Random springs in a harmonic honeycomb lattice: the zero-point energy

Atoms of mass 1 on the infinite honeycomb lattice have one displacement x each. A site has 3 neighbours. A bond costs ½K(x_i − x_j)², with K = 1. Independently, with probability 3/4, each bond has its stiffness multiplied by 4.
Bound the quantum ground-state energy per atom, e, with ħ = 1.

Bounds and ranges, including those in percent, are rounded outwards (lower ends down, upper ends up). Gaps and other percentages come from the printed bounds.

Let ξ = 1 or 4 be the factor on a bond's stiffness, so that ξ_k = ⟨ξᵏ⟩ = 13/4, 49/4, 193/4, 769/4, 3073/4. With D the force-constant matrix in mass-weighted coordinates, e = ½ tr √D per atom. This is 0.81782 to 0.81786 if every ξ = 1, and 1.63564 to 1.63571 if every ξ = 4. It is jointly concave in the ξ's and, as a trace norm, jointly convex in their square roots. By Jensen's inequality, the uniform crystal with ξ = 13/4 gives e ≤ 1.4745, and that with ξ = 49/16 = ⟨√ξ⟩² gives e ≥ 1.4311. The latter is also the energy of two pure domains, up to rounding.

At most μ₀ = 1 mode per atom can have ω > 0. The moments μ_k = tr Dᵏ per atom are sums over closed walks on the springs. Staying on one has the weight K(1/m_i + 1/m_j), and stepping to another at the same atom ±K/m. Using one bond j times brings a factor ξ_j:
μ₁ = 3ξ₁ = 39/4
μ₂ = 6ξ₂ + 6ξ₁² = 1095/8
μ₃ = 12ξ₃ + 36ξ₁ξ₂ + 6ξ₁³ = 70983/32
μ₄ = 24ξ₄ + 96ξ₁ξ₃ + 54ξ₂² + 84ξ₁²ξ₂ = 618243/16
μ₅ = 48ξ₅ + 240ξ₁ξ₄ + 300ξ₂ξ₃ + 300ξ₁²ξ₃ + 330ξ₁ξ₂² + 60ξ₁³ξ₂ = 45005769/64

Now 2e sums ω over the modes, and μ_k sums ω²ᵏ. By Hölder's inequality, e ≤ ½√(μ₀μ₁) ≤ 1.5613 and e ≥ ½√(μ₁³/μ₂) ≥ 1.3011. Polynomials that are nonnegative for ω ≥ 0 and have no odd power beyond ω, summed over the modes, do better:
(ω − 2)²(ω − 4)²(ω² + 12ω + 44) = ω⁶ − 48ω⁴ + 1200ω² − 3456ω + 2816 ≥ 0, so 6912e ≤ 2816μ₀ + 1200μ₁ − 48μ₂ + μ₃, or e ≤ 1.4706.
ω(ω − 3)²(ω − 4)²(61ω³ + 854ω² + 4309ω + 8232) = 61ω⁸ − 3194ω⁶ + 64621ω⁴ − 762480ω² + 1185408ω ≥ 0, so 2370816e ≥ 762480μ₁ − 64621μ₂ + 3194μ₃ − 61μ₄, or e ≥ 1.3991.

Such polynomials with n double roots need the moments up to μ_2n, and the best roots are Gauss nodes. The moments are exact, from an expansion in the fluctuations of ξ with the listed number of terms.
n | μ_2n/μ_(2n−1) | terms | e ≥ | e ≤ | gap/upper bound | seconds from n − 1 to n
2 | 17.4 | 61 | 1.406 | 1.470 | 4.4% | 0.003
3 | 18.8 | 323 | 1.4329 | 1.4581 | 1.7% | 0.004
4 | 19.5 | 1607 | 1.4418 | 1.4544 | 0.87% | 0.008
5 | 20.1 | 7781 | 1.4458 | 1.4530 | 0.50% | 0.03
6 | 20.4 | 36848 | 1.4478 | 1.4523 | 0.31% | 0.1
8 | 21.0 | 790013 | 1.44960 | 1.45166 | 0.14% | 4
9 | 21.1 | 3619812 | 1.45003 | 1.45153 | 0.10% | 27
In all, 1.45003 ≤ e ≤ 1.45153.

The random mixture lies 1.3% to 1.5% above two pure domains. At other probabilities, with n = 8:
probability | μ₁ | μ₂ | e ≥ | e ≤ | excess over domains
0.1 | 3.9 | 25.14 | 0.90627 | 0.90908 | 0.7% to 1.1%
0.25 | 5.25 | 46.875 | 1.0386 | 1.0418 | 1.5% to 2.0%
0.5 | 7.5 | 88.5 | 1.25060 | 1.25325 | 1.9% to 2.2%
0.9 | 11.1 | 169.14 | 1.56227 | 1.56400 | 0.5% to 0.7%